Quantum bond vibrations in the dianion of azulene, C₁₀H₈²⁻

In a Su–Schrieffer–Heeger model without Coulomb terms, 12 π electrons in all, each of spin ½, move on 10 carbon atoms, bonded along 1–2–3–4–5–6–7–8–9–10–1, 4–8. The one-electron matrix h has −t on each of the 11 bonds, and each t is the coordinate of its own untruncated oscillator, with the potential (t − 1)²/κ and the quantum ω. In units of an unstrained bond's hopping, κ = 0.8 and ω = 0.1. Enclose the ground energy E, counted from the free oscillators' zero-point energy.

Bounds are rounded outwards (lower ones down, upper ones up), and both terms of a bond's energy are rounded so as to lower it. The tables' gaps come from the printed numbers.

At t = 1, det(x + h) = (x⁴ + x³ − 3x² − x + 1)(x⁶ − x⁵ − 7x⁴ + 5x³ + 13x² − 6x − 4). The occupied Hückel levels are −2.310, −1.652, −1.356, −0.887, −0.477, 0.400, which before rounding give −12.563. A Lewis structure that doubles 1–10, 2–3, 4–5, 6–7, at t = 1.8, gives E ≤ −4·2.8 = −11.2.

At any geometry the electrons' energy is at least −tr|X| + 2μ, with X = h − μ, and tr|X| ≤ tr(A + XA⁻¹X)/2 for every matrix A > 0. That is quadratic in the t's, so H lies above a set of softened harmonic oscillators. For μ = 0 and a diagonal A, each atom adds −A/2. A bond gains −ct², with c the mean of 1/A on its two atoms, and its ground energy is −c/(1 − κc) + (ω/2)(√(1 − κc) − 1).
A = 2.3, as in McClelland's bound, gives E ≥ −10·1.15 − 11(0.6667 + 0.0097) = −18.9404. Better, take A = 2.2 on the eight atoms with two bonds and 2.6 on the two atoms with three bonds:
six bonds of type 2–2: c = 5/11, 1 − κc = 7/11, energy −0.7143 − 0.0102
four bonds of type 2–3: c = 60/143, 1 − κc = 95/143, energy −0.6316 − 0.0093
one bond of type 3–3: c = 5/13, 1 − κc = 9/13, energy −0.5556 − 0.0084
So E ≥ −(8·2.2 + 2·2.6)/2 − 6·0.7245 − 4·0.6409 − 1·0.564 = −18.8746.

From above, relaxing the bonds to t = 1 + κp, with p the bond order, moves the levels to −3.33, −2.48, −1.98, −1.19, −0.80, 0.41, at an elastic cost of 3.119. From the unrounded levels, that determinant gives E ≤ −15.648, and mixing in states with one phonon and one electron–hole pair gives E ≤ −15.694 (30 ms). The unrounded levels' HOMO–LUMO gap goes from 0.337 to 0.901. The tables give upper minus lower bound relative to the upper bound's gain over Hückel, here 3.131. The choice A = |X|, with μ at the Fermi level, makes the inequality exact at one geometry. At the relaxed one its diagonal is 1.84, 2.04, 1.85, 2.31, 2.07, 2.08, 2.07, 2.31, 1.85, 2.04. The first two rows are worked above, and the last bound is a separate certificate with a full matrix A.
A | E ≥ | gap
a number | −18.9404 | 104%
by number of bonds | −18.8746 | 102%
|X| with every t ≈ 1.46 | no bound: the oscillators are unstable | undefined
|X| at the relaxed geometry | no bound: the oscillators are unstable | undefined
optimized (40 ms) | −15.874 | 5.7%

The optimized A leaves frequencies of 0.26, 0.37, 0.52, 0.54, 0.64, 0.68, 0.70, 0.74, 0.76, 0.77, 0.81 times ω. Against the determinant it loses 0.226, 6.3% of that in the potential's minimum and 93.7% in zero-point energy, while the phonon admixture gains 0.046. Uncertified:
bonds | Hückel p | relaxed t | mean t in the lower bound
1–2, 1–10 | 0.53 | 1.41 | 1.42
2–3, 9–10 | 0.76 | 1.64 | 1.59
3–4, 8–9 | 0.31 | 1.20 | 1.25
4–5, 7–8 | 0.63 | 1.51 | 1.49
4–8 | 0.57 | 1.47 | 1.44
5–6, 6–7 | 0.62 | 1.50 | 1.50

one change | range of relaxed t | E ≥, relaxed A | E ≥, optimized A | E ≤ | gap
ω = 0.03 | as above | unstable | −15.721 | −15.662 | 1.9%
ω = 0.3 | as above | unstable | −16.267 | −15.771 | 15%
ω = 0.5 | as above | unstable | −16.620 | −15.835 | 24%
ω = 1 | as above | unstable | −17.406 | −15.961 | 43%
κ = 0.1 | 1.03 to 1.08 | −12.987 | −12.986 | −12.952 | 8.7%
κ = 0.2 | 1.06 to 1.15 | −13.407 | −13.404 | −13.343 | 7.8%
κ = 0.3 | 1.09 to 1.23 | −13.823 | −13.819 | −13.733 | 7.4%
κ = 1.2 | 1.27 to 1.98 | unstable | −17.527 | −17.271 | 5.4%
κ = 1.5 | 1.32 to 2.23 | unstable | −18.784 | −18.459 | 5.5%